An exciton in a polarizable monolayer in a magnetic field

The Rytova–Keldysh attraction with screening length r₀ = 5 is v = ∫₀^∞ e^(−t) dt/√(r² + 25t²). In excitonic units the relative motion in the continuum plane has H = −½∇² + V, with V = −v + 0.125r² for equal masses and zero pseudomomentum in a field B = 1. Enclose E, the third level with angular momentum m = 1.

Bounds are rounded outwards (lower ones down, upper ones up), and coefficients so as to lower each tangent and raise the parabola. Gaps and percentages come from the printed numbers.

On radial functions, with measure r dr, H = −½(d²/dr² + (1/r)d/dr) + 0.5/r² + V. Near 0, v ≈ 0.2 ln(5.615/r) + 0.04r, and far out v ≈ 1/r − 25/r³. Since V ≥ −1/r, the Coulomb level with two nodes, n = 7/2, gives E ≥ −1²/(2·3.5²) = −2/49. V is convex in 1/r, so it lies above its tangent at r = 2.6, 2.441 − 4.753/r. Hence E ≥ 2.441 − 4.753²/(2·3.5²) ≥ 1.518. V is concave in r², so it lies below the parabola −0.254 + 0.1301r² that touches at r = 3.5. Its frequency is ω = √0.2602, so E ≤ −0.254 + 6ω ≤ 2.807.

Some values, each from the unrounded v:
r | r·v | V | tangent | parabola
0.09 | 0.0747 | −0.829 | −50.4 | −0.253
0.3 | 0.179 | −0.586 | −13.4 | −0.242
0.8 | 0.334 | −0.338 | −3.50 | −0.171
2 | 0.538 | 0.231 | 0.0645 | 0.266
3 | 0.637 | 0.913 | 0.857 | 0.917
5 | 0.755 | 2.97 | 1.49 | 3.00
8 | 0.846 | 7.89 | 1.85 | 8.07
20 | 0.955 | 50.0 | 2.20 | 51.8

Temple's E ≥ ⟨H⟩ − variance/(ρ − ⟨H⟩) needs a floor ρ under all but three levels of m = 1. The tangent at r = 3, with n = 9/2, gives 3.294 − 7.145²/(2·4.5²) ≥ 2.033, which is below E. Counting nodes in a staircase below V gives ρ = 3.72.

Lehmann's and Ritz's bounds from r (1 + αr)exp(−αr), with a geometric sequence of α chosen afresh in each row. The moments (uncertified) are Ritz's, and the variance is that of the mixture with the highest Temple bound. Gaps are relative to the last ⟨v⟩.
functions | first α | ratio | ⟨r⟩ | ⟨v⟩ | variance | lower | upper | gap/⟨v⟩ | seconds, given the α
3 | 1.2 | 1.3 | 2.83 | 0.293 | 0.73 | 1.6 | 3.5 | 8.0 | 0.02
4 | 1 | 1.2 | 2.72 | 0.293 | 0.56 | 1.7 | 3.3 | 6.7 | 0.02
5 | 0.9 | 1.3 | 3.48 | 0.231 | 0.61 | 2.14 | 2.98 | 3.5 | 0.03
7 | 1 | 1.2 | 3.11 | 0.241 | 0.14 | 2.66 | 2.80 | 0.59 | 0.03
10 | 0.9 | 1.2 | 3.13 | 0.238 | 0.026 | 2.745 | 2.767 | 0.092 | 0.05
14 | 1 | 1.2 | 3.11 | 0.238 | 0.0079 | 2.7585 | 2.7631 | 0.019 | 0.05
19 | 0.6 | 1.2 | 3.11 | 0.238 | 9.1e-4 | 2.76162 | 2.76229 | 0.0028 | 0.08

So 2.76162 ≤ E ≤ 2.76229. Half of the variance comes from r < 6.0 with three functions, and from r < 3.5 with 19. Relative to ⟨v⟩, the earlier lower bounds fall short of the best upper one by 1180% (Coulomb) and 523% (tangent).

Varying B:
B | tangent | parabola | lower | upper
0.35 | 0.4462 | 0.9146 | 0.87507 | 0.87583
0.7 | 1.013 | 1.929 | 1.8835 | 1.8854
1 | 1.518 | 2.807 | 2.76162 | 2.76229
1.4 | 2.195 | 3.986 | 3.9354 | 3.9399
2.8 | 4.582 | 8.138 | 8.072 | 8.092